Quantum Max Cut on a graph with 6 vertices and 11 edges

On 6 qubits, hᵢⱼ = (1 − SWAPᵢⱼ)/2 projects on a singlet. Bound the top eigenvalue λ of Σ hᵢⱼ over the 11 edges 1–2, 1–4, 2–3, 2–4, 2–5, 2–6, 3–4, 3–6, 4–5, 4–6, 5–6.

Bounds are rounded outwards (lower ones down, upper ones up). Percentages come from the printed bounds, and the share of λ that the matching achieves is rounded down.

Any state's score bounds λ from below. A maximum cut, {1,3,5,6} | {2,4}, misses 2–4, 3–6, 5–6, and scores 8/2 as a product state. Singlets on the matching 1–2, 3–6, 4–5 leave 1/4 on the other edges, and score 3 + 8/4 = 5.

From above, a star of d edges has Σh ≤ (d+1)/2, so the positive parts of 2⟨h⟩ − 1 form a fractional matching. Its dual, yᵢ + yⱼ ≥ 1 with y = 1/2 on every vertex, gives λ ≤ (11 + 3)/2 = 7.

Squares of Hermitian operators are nonnegative, and expand by h² = h and {hᵢⱼ, hᵢₖ} = (hᵢⱼ + hᵢₖ − hⱼₖ)/2. Images are under the 4 symmetries generated by (3 5) and (2 4).
  (4 − 2(h₁₂ + h₂₃ + h₂₄ + h₂₅) − h₂₆)² = 16 − 5(h₁₂ + h₂₃ + h₂₄ + h₂₅) − 3h₂₆ − 2(h₁₃ + h₁₄ + h₁₅ + h₃₄ + h₃₅ + h₄₅) − (h₁₆ + h₃₆ + h₄₆ + h₅₆), weight 15, 2 images
  (8 − 4(h₂₃ + h₃₄) − 5h₃₆)² = 64 − 30(h₂₃ + h₃₄) − 35h₃₆ − 8h₂₄ − 10(h₂₆ + h₄₆), weight 2, 2 images
  (3 − 2(h₁₂ + h₁₄ + h₂₄))² = 9 − 6(h₁₂ + h₁₄ + h₂₄), weight 21
  (3 − 2(h₂₃ + h₂₆ + h₃₆))² = 9 − 6(h₂₃ + h₂₆ + h₃₆), weight 11, 4 images
The weighted sum is ≥ 0, with constant 2×15×16 + 2×2×64 + 21×9 + 4×11×9 = 1321. Dropping non-edges, each coefficient of −h should reach 231:
  1–2, 1–4: 15×5 + 15×2 + 21×6 = 231
  2–3, 2–5, 3–4, 4–5: 15×5 + 15×2 + 2×30 + 11×6 = 231
  2–4: 2×15×5 + 2×2×8 + 21×6 = 308
  2–6, 4–6: 15×3 + 15×1 + 2×2×10 + 2×11×6 = 232
  3–6, 5–6: 2×15×1 + 2×35 + 2×11×6 = 232
So λ ≤ 1321/231 < 5.7187.

Diagonalization certifies 5.49999 ≤ λ ≤ 5.50001. Measured from the lower end, the stars are 27% off and these squares 4.0%. At level k of a hierarchy, a semidefinite program finds the best sum of squares of degree-k polynomials in Paulis or swaps:
  Pauli level 1 (8 moments): λ ≤ 6.8751, 25% off
  swap level 1 (25 moments): λ ≤ 5.50001, <0.001% off
  Pauli level 2 (25 moments): λ ≤ 5.50001, <0.001% off
  swap level 2 (31 moments): λ ≤ 5.50001, <0.001% off

Total spin 3 scores 0. For each lower total spin S, the top eigenvalue, and its bound from swap level 1 with ⟨hS²⟩ = S(S+1)⟨h⟩ imposed:
  S = 2, irrep [5,1], dimension 6 − 1 = 5: 3; bound 3.001
  S = 1, irrep [4,2], dimension 15 − 6 = 9: 5; bound 5.001
  S = 0, irrep [3,3], dimension 20 − 15 = 5: 5.5; bound 5.501
Only S = 0 has a bound reaching λ.

By the printed squares alone, the matching achieves 5/5.7187 ≥ 87.4% of λ.